Seven bosons on Haldane's sphere at 2l = 24 with Coulomb repulsion

N = 7 bosons share the 25 orbitals of one Landau level on a sphere, a finite shell with l = 12. That is the value 2l = 4 N − 4 of Laughlin's ν = 1/4 state. With n_m the number of pairs of angular momentum 2l − m (m even), and Haldane's pseudopotentials V_m as coefficients,
H = 0.9205 n₀ + 0.3524 n₂ + 0.2626 n₄ + 0.2216 n₆ + 0.1975 n₈ + 0.1817 n₁₀ + 0.1706 n₁₂ + 0.1626 n₁₄ + 0.1568 n₁₆ + 0.1526 n₁₈ + 0.1497 n₂₀ + 0.148 n₂₂ + 0.1473 n₂₄.
These are the rounded values for 1/r (in units of e²/εℓ) in the n = 0 Landau level, with r the chord in magnetic lengths ℓ and radius √12. There is no neutralizing background. Bound the ground-state energy E.

Bounds are rounded outwards (lower ones down, upper ones up), and the certificate's constant down. Gaps come from the printed numbers, and the shares of the excess are rounded to sum to 100%.

The 13 numbers n_m ≥ 0 sum to 21. Spread evenly over the pair states they give 6.867, the mean energy of all 2,629,575 states. The occupations 1000100000200000002000001 of the L_z orbitals give E ≤ 5.361. An unrestricted condensate (0.3 s) gives E ≤ 6.122. The best vector in 48,417 occupation states (3 s) gives E ≤ 4.337. Gaps to the best upper bound are given as shares of the 2.530 gained below that mean.

Minimizing ⟨H⟩ over mean n_m, under conditions that every state obeys, bounds E from below. The rank-k density multipole has the square G_k = 7 + 2 Σ R_k(m) n_m ≥ 0, where the 6j symbol in R_k(m) = 25(−1)^m{12 12 24−m; 12 12 k} makes it a polynomial in x = (24 − m)(25 − m)/312 − 1: R₁ = x, R₂ = (312 x² + x − 104)/207.
With G₁ alone, the minimum 4.083 has n₈ = 525/31 and n₁₀ = 126/31, where R₁ ≈ −0.128, −0.327 and G₁ = 0. Dually, with rounded multipliers, every V_m ≥ 0.2076 + 0.0795 R₁, and Σ R_k n_m ≥ −3.5, so E ≥ 21·0.2076 − 3.5·0.0795 ≥ 4.081.
With G₁ and G₂ alone, the minimum 4.257 has n₆ ≈ 13.96, n₈ ≈ 2.52 and n₂₄ ≈ 4.52, where R₂ ≈ −0.488, −0.478, 1.000 and G₁ = G₂ = 0. Dually, again with rounded multipliers, every V_m ≥ 0.2258 + 0.1087 R₁ + 0.0302 R₂, so E ≥ 21·0.2258 − 3.5·0.1389 ≥ 4.255.
With G₁, …, G₃ alone, the minimum 4.290 has n₄ ≈ 1.87, n₆ ≈ 12.53, n₁₆ ≈ 3.80 and n₁₈ ≈ 2.80, where R₃ ≈ −0.425, −0.152, 0.022, −0.317 and G₁ = G₂ = G₃ = 0.
With G₁, …, G₆ alone, the minimum 4.291 has n₄ ≈ 1.95, n₆ ≈ 12.37, n₁₆ ≈ 5.60, n₂₀ ≈ 0.459 and n₂₄ ≈ 0.625, where R₆ ≈ 0.275, −0.230, −0.324, 0.009, 1.000 and G₁ = G₂ = G₃ = G₆ = 0.
Each row gives the bound, and the multipole that its minimum violates most, both from unrounded n_m.
conditions | E ≥ | gap | worst multipole | time
G_k, k ≤ 1 | 4.083 | 10% | G₂ = −12 | <1 ms
G_k, k ≤ 2 | 4.257 | 3.2% | G₇ = −8.1 | <1 ms
G_k, k ≤ 3 | 4.290 | 1.9% | G₆ = −2.4 | <1 ms
G_k, k ≤ 4 | 4.290 | 1.9% | G₆ = −2.4 | <1 ms
G_k, k ≤ 5 | 4.290 | 1.9% | G₆ = −2.4 | <1 ms
G_k, k ≤ 6 | 4.291 | 1.8% | all ≥ 0 | 1 ms
Onsager's choice, subtracting the potential's own multipole expansion, gives 2.572 (gap 70%).

A rounded certificate for the full linear program subtracts
0.0693 G₁ + 0.0301 G₂ + 0.0075 G₃ + 0.0003 G₆
from H, leaving the constant −0.75040 and pair energies ≥ 0.24005. So E ≥ 21·0.24005 − 0.75040 ≥ 4.290. The best trial state's excess of 0.047 over that sits, by unrounded values, in G₃ (45%), G₂ (31%), n₈ (8%), n₁₀ (5%) and G₆ (5%), with the other 6% in smaller terms. The unrounded certificate, which isn't printed, proves the stronger 4.291.

In all, 4.291 ≤ E ≤ 4.337, with the lower bound from the unrounded certificate.

The mean n_m for m ≤ 18 at each optimum, and the structure factor from all the unrounded n_m (uncertified):
m | x | spread evenly | linear program | best trial
0 | 0.92 | 3.17 | 0 | 0.00
2 | 0.62 | 2.91 | 0 | 0.04
4 | 0.35 | 2.65 | 1.95 | 5.70
6 | 0.10 | 2.39 | 12.37 | 4.23
8 | −0.13 | 2.13 | 0 | 2.52
10 | −0.33 | 1.87 | 0 | 1.66
12 | −0.50 | 1.62 | 0 | 1.46
14 | −0.65 | 1.36 | 0 | 1.50
16 | −0.77 | 1.10 | 5.60 | 1.43
18 | −0.87 | 0.84 | 0 | 1.16
G_k/7 for k = 1, …, 12, linear program: 0, 0, 0, 1.90, 2.38, 0, 0.05, 1.63, 1.22, 1.78, 0.01, 0.29.
Best trial: 0.00, 0.07, 0.38, 1.39, 1.61, 1.08, 0.78, 0.71, 0.81, 1.00, 1.20, 1.35.

Adding ⟨H⟩ ≤ 4.337 and extremizing each quantity proves that every ground state has ⟨n₀⟩ ≤ 0.10, ⟨n₂⟩ ≤ 1.36, ⟨G₅⟩ ≤ 19.99 and G₁ ≤ 0.663. As L(L + 1) = 156 G₁, its angular momentum is L ≤ 9, out of a possible 84.